Metropolis dynamics of binary sequences without 0110 or 1111

Each site of an infinite chain holds 0 or 1. There may be no string 0110 and no string 1111. A configuration's weight has a factor 2 for each 1. Each site flips at the rate min(1, new weight/old weight). Bound the generator's gap Δ in equilibrium.

All bounds are rounded outwards (lower ones down, upper ones up). The percentage width comes from the printed bounds, as does the percentage after “at least”, which is rounded down.

Minus the generator is H = Σhᵢ, where hᵢ flips site i (the dot), and is a projector times the sum g of its two rates:
context | 0 → 1 | 1 → 0 | g
000·000 000·001 000·010 000·011 001·100 001·101 010·000 010·001 010·010 010·011 100·000 100·001 100·010 100·011 101·100 101·101 and 4 more | 1 | 1/2 | 3/2
Elsewhere its value is forced.
The moves connect all fillings of 4 or more sites, so only constants are invariant.

On 2 free sites (in parentheses) between fixed ones, the nonzero blocks of H are
000(00,01,10)000 (and 15 more with this spectrum): [[4,−2,−2], [−1,1,0], [−1,0,1]]/2, eigenvalues 0, 1/2, 5/2
000(00,10,11)100 (and 15 more with this spectrum): [[2,−2,0], [−1,3,−2], [0,−1,1]]/2, characteristic polynomial x(4x² − 12x + 7), eigenvalues 0, (3 − √2)/2, (3 + √2)/2
000(00,10)111 (and 7 more with this spectrum): [[2,−2], [−1,1]]/2, eigenvalues 0, 3/2

On 3 free sites, the slowest blocks of H are
000(000,001,010,100,101,111)000 (and 15 more with this spectrum): [[6,−2,−2,−2,0,0], [−1,3,0,0,−2,0], [−1,0,1,0,0,0], [−1,0,0,3,−2,0], [0,−1,0,−1,4,−2], [0,0,0,0,−1,1]]/2, characteristic polynomial x(2x − 3)(8x⁴ − 60x³ + 138x² − 101x + 19), eigenvalues 0, 0.287, 0.842, 3/2, 2.61, …
000(000,010,011,100)100 (and 15 more with this spectrum): [[4,−2,0,−2], [−1,3,−2,0], [0,−1,1,0], [−1,0,0,1]]/2, characteristic polynomial x(2x − 3)(4x² − 12x + 3), eigenvalues 0, (3 − √6)/2, 3/2, (3 + √6)/2
000(000,010,100)111 (and 7 more with this spectrum): [[4,−2,−2], [−1,1,0], [−1,0,1]]/2, eigenvalues 0, 1/2, 5/2
001(000,010,011,110)100 (and 3 more with this spectrum): [[2,−2,0,0], [−1,5,−2,−2], [0,−1,1,0], [0,−1,0,1]]/2, characteristic polynomial x(2x − 1)(4x² − 16x + 11), eigenvalues 0, 1/2, (4 − √5)/2, (4 + √5)/2

The transfer matrix on 000, 001, 010, 011, 100, 101, 110, 111 is [[1,2,0,0,0,0,0,0], [0,0,1,2,0,0,0,0], [0,0,0,0,1,2,0,0], [0,0,0,0,0,0,0,2], [1,2,0,0,0,0,0,0], [0,0,1,2,0,0,0,0], [0,0,0,0,1,2,0,0], [0,0,0,0,0,0,1,0]]. From x⁴(x⁴ − x³ − 2x² − 8) = 0 its top eigenvalue is 2.406, with left vector (1, 2, 2, 4, 1.406, 2.812, 1.382, 3.325) and right (1, 0.7029, 1, 0.3455, 1, 0.7029, 1, 0.4157). Unrounded, these give P(0000) = 0.0348, P(0001) = 0.0490, P(0010) = 0.0697, P(0011) = 0.0481, P(0100) = 0.0697, P(0101) = 0.0979, P(0111) = 0.1158, P(1000) = 0.0490, P(1001) = 0.0688, P(1010) = 0.0979, P(1011) = 0.0677, P(1100) = 0.0481, P(1101) = 0.0677, P(1110) = 0.1158.

Upper bounds. A test function Σₓe^(ikx)uₓ gives Δ ≤ f/S, its Dirichlet form over its variance, per site. Below, [w] is 1 where the string w occurs and 0 elsewhere. For u = [0] at k = π, f sums probability × rate × |change|² over one direction of each move that contributes: 0(1→0)0 0.1676 × 1/2 × 1; 1(1→0)1 0.1158 × 1/2 × 1. S is the Fourier sum of the covariances at all distances, and both come from unrounded values. The best few distinct bounds from each length of string, with k the best multiple of π/2 or π/3 for each u:
u | mean | covariance at distance 0, 1, … | k | S | f | Δ ≤
[0] | 0.485 | 0.250, −0.0336, 0.0162 | π | 0.6818 | 0.1417 | 0.208
[01] | 0.283 | 0.203, −0.0803, 0.0176 | π | 0.6818 | 0.1417 | 0.208
[11] | 0.232 | 0.178, 0.0622, −0.0537 | π/2 | 0.3192 | 0.1158 | 0.363
[011] | 0.116 | 0.102, −0.0134, −0.0134 | π | 0.1823 | 0.05791 | 0.318
[101] | 0.166 | 0.138, −0.0274, 0.0298 | π | 0.495 | 0.213 | 0.431
[0111] | 0.116 | 0.102, −0.0134, −0.0134, −0.0134 | π | 0.1823 | 0.05791 | 0.318
Optimizing u on 4, 5, 6, 7, 9 sites (6, 11, 19, 33, 102 parameters, 0.2 s) gives Δ ≤ 0.0416, 0.0407, 0.0403, 0.0402, 0.0401 at k = π.

Lower bounds. Let εₘ be the least nonzero level of m consecutive terms with the worst fixed boundary. Terms more than 3 apart commute, so their products are ≥ 0, and ‖h‖ ≤ 3/2. Squaring the block and adding its translates, as Knabe did, then gives Δ ≥ (mεₘ − 3² × 3/2)/(m − 3), which no length below makes positive. More flexibly, a semidefinite program makes Σᵢⱼhᵢhⱼ/(m − |i − j|) − γΣhᵢ/m + Y⊗1 − 1⊗Y ≥ 0 on the block, where Y acts on the excited states of m − 1 terms, within each class of strings that they connect. Over all translates Y cancels and only distant products are missing, so H² ≥ γH and Δ ≥ γ.
m | largest matrix | εₘ ≥ | that boundary | unknowns in Y | γ | seconds
4 | 10 | 0.1182 | 000…000 | 405 | fails (≈ −0.068) | 0.2
5 | 18 | 0.1051 | 000…000 | 1393 | 0.0312 | 1
6 | 31 | 0.0828 | 000…000 | 4554 | 0.0374 | 20
7 | 55 | 0.0745 | 000…000 | – | not run | 0.05
8 | 96 | 0.0682 | 000…000 | – | not run | 0.1
9 | 169 | 0.0647 | 000…000 | – | not run | 0.4

What mattered at m = 5. Each version of that inequality is limited by a worst block state (uncertified), whose products at distance 0, 1, … add up to about the best γ, in units of its energy. With Y = 0 it has 7.5, 25.0, 35.0, 25.0, 7.5% of its energy on successive terms (averaged over degenerate states), whereas Y forces equal shares.
version | % of its energy in the leading contexts | products by distance | γ
Y = 0 | 010·001: 13, 100·010: 13, 000·001: 9, 100·000: 9, the rest: 56 | 1.500, −1.742, 0.021, ≈0, ≈0 | none
no products beyond distance 3 | 101·101: 38, 001·101: 14, 101·100: 14, 001·100: 8, the rest: 26 | 1.500, −0.615, −0.954, 0.047 | none
full | 010·001: 12, 100·010: 12, 100·001: 9, 000·001: 9, the rest: 58 | 1.5000, −1.5880, 0.0787, 0.0317, 0.0088 | 0.0312

So 0.0374 ≤ Δ ≤ 0.0401, a width of 6.7% of the upper bound. The level ε₉ exceeds Δ by at least 61%.